⁵⁵Cr in the f7/2–p3/2 shell model with a surface delta force, spin 1/2

⁵⁵Cr is modelled as four protons and eleven neutrons outside an inert ⁴⁰Ca core, in the finite basis of the orbits 0f7/2 and 1p3/2 at ε = 0 and 2.1 MeV. They interact only through the surface delta force −4πA δ(Ω₁₂), with all radial integrals set to 1 and A = 0.5 MeV. Bound E, the lowest of the 31 levels with spin I = 1/2.

Bounds are rounded outwards (lower ones down, upper ones up). Gaps come from the printed numbers, and each set of other percentages is rounded to sum to 100%, counting any unlisted rest.

Diagonal elements of the interaction V, in MeV:
f7/2–f7/2, J = 0…7: −2.00, −1.05, −0.48, −0.49, −0.23, −0.47, −0.12, −0.82
f7/2–p3/2, J = 2…5: −0.69, −0.76, −0.06, −1.33 (T = 0) and −1.03, 0, −0.32, 0 (T = 1)
p3/2–p3/2, J = 0…3: −1.00, −0.60, −0.20, −0.60
Between J = 0 pairs in f7/2, p3/2, V ≈ [−2.00, −1.41; −1.41, −1.00].

Average over all determinants of protons (f7/2)⁴, neutrons (f7/2)⁸ (p3/2)³. Pair counts times means of the unrounded V, isospin 0 then 1, are 18·(−0.6667) + 48·(−0.2857) for f7/2–f7/2, 6·(−0.7500) + 30·(−0.2500) for f7/2–p3/2 and 3·(−0.3333) for p3/2–p3/2. With Σε = 6.3, this centroid, taken without regard to spin, is −32.41.

H is the sum over 105 pairs of V + (ε₁ + ε₂)/14, whose lowest eigenvalues, with their (J, T), are at least −2.907 (0, 1), −1.688 (5, 0), −1.679 (3, 0) and −1.584 (2, 1). So E ≥ 105·(−2.907) ≥ −305.24. By Sasaki's bound one pair state holds at most (15 − 1)/2 = 7 pairs, so filling the multiplets gives E ≥ 21·(−2.907) + 77·(−1.688) + 7·(−1.679) ≥ −202.78.

Minimizing ⟨H⟩ over two-body density matrices that obey necessary conditions gives a lower bound. Coupled to good angular momentum, the matrix has 30 entries, with ⟨I²⟩ = 3/4 and ⟨T²⟩ ≥ 63/4. D, Q and G require ⟨O†O⟩ ≥ 0 for O = aa, a†a† and a†a, and T1 and T2 require ⟨O†O + OO†⟩ ≥ 0 for a†a†a† and a†a†a, in blocks labelled by the rank and isospin of O. Where a row's optimum clearly violates a block not yet imposed, one is named. The last row gives up isospin averaging, to fix exactly Z = 4 valence protons.
conditions | blocks, largest size | E ≥ | gap | violated eigenvalue | time
D | 12, 3 | −174.59 | 7627% | G(1, 0): −8.3 | 20 ms
DQ | 24, 3 | −78.50 | 2405% | G(1, 0): −3.5 | 40 ms
DG | 28, 4 | −48.18 | 757% | Q(3, 0): −0.24 | 50 ms
DQG | 40, 4 | −41.87 | 414% | T2(5/2, 1/2): −0.19 | 70 ms
+T1 | 58, 12 | −41.40 | 389% | T2(5/2, 1/2): −0.16 | 0.1 s
+T2 | 79, 34 | −39.42 | 281% | – | 0.4 s
+sharp Z | 86, 68 | −36.22 | 107% | – | 3 s
From above, diagonalization (579 states, 0.5 s) gives −34.25. So −36.22 ≤ E ≤ −34.25 MeV, with the lower bound from the +sharp Z row, whose own certificate isn't printed. Gaps to that upper bound are shares of 1.84 MeV, the trial state's gain below the centroid.

In the trial state, the DQG certificate's squares make up its gap of 7.62 MeV (Q 54%, G 46%, D under 1%). Of its 16 G blocks, these matter most. Listed, from unrounded values, are the lowest eigenvalue at the DQ optimum, the MeV lost if the block is dropped, its squares' value in the trial state, and the main transitions in its leading square.
block | eigenvalue | loss | value | transitions
(5, 0) | −1.31 | 5.0 | 1.46 | 76% p3/2→f7/2, 15% f7/2→p3/2, 9% f7/2→f7/2
(3, 0) | −3.50 | 4.7 | 1.60 | 48% p3/2→f7/2, 33% f7/2→f7/2, 16% p3/2→p3/2
(2, 0) | −1.31 | 0.48 | 0.19 | 73% p3/2→p3/2, 21% p3/2→f7/2, 6% f7/2→f7/2
(1, 0) | −3.50 | 0.40 | 0.26 | 88% f7/2→f7/2, 12% p3/2→p3/2
(4, 0) | −1.31 | 0.018 | 0.01 | 84% p3/2→f7/2, 16% f7/2→f7/2

The orbits' occupations (uncertified), and the number of pairs in the fullest J = 0 isotriplet:
optimum | f7/2 | p3/2 | pairs
DQ | 11.00 | 4.00 | 22.17
DQG | 11.26 | 3.74 | 3.02
+T1 | 10.73 | 4.27 | 2.89
+T2 | 11.22 | 3.78 | 2.45
diagonalization | 11.68 | 3.32 | 1.88

The lowest level of each of these spins, with the same H, has these two lower bounds and upper bound:
I | DQG | +T2, proton number fixed exactly | E ≤
1/2 | −41.87 | −36.22 | −34.25
3/2 | −41.83 | −36.27 | −36.04
5/2 | −41.75 | −36.19 | −34.73
7/2 | −41.63 | −35.99 | −34.72
9/2 | −41.46 | −35.71 | −34.20
11/2 | −41.24 | −35.32 | −33.93
13/2 | −40.96 | −34.82 | −33.67
These figures can't order I = 1/2 or 5/2 against I = 3/2. Above the I = 3/2 level, I = 7/2 lies at 0.05 to 1.55, I = 9/2 lies at 0.33 to 2.07 and I = 11/2 lies at 0.72 to 2.34 MeV, and I = 13/2 lies above it too.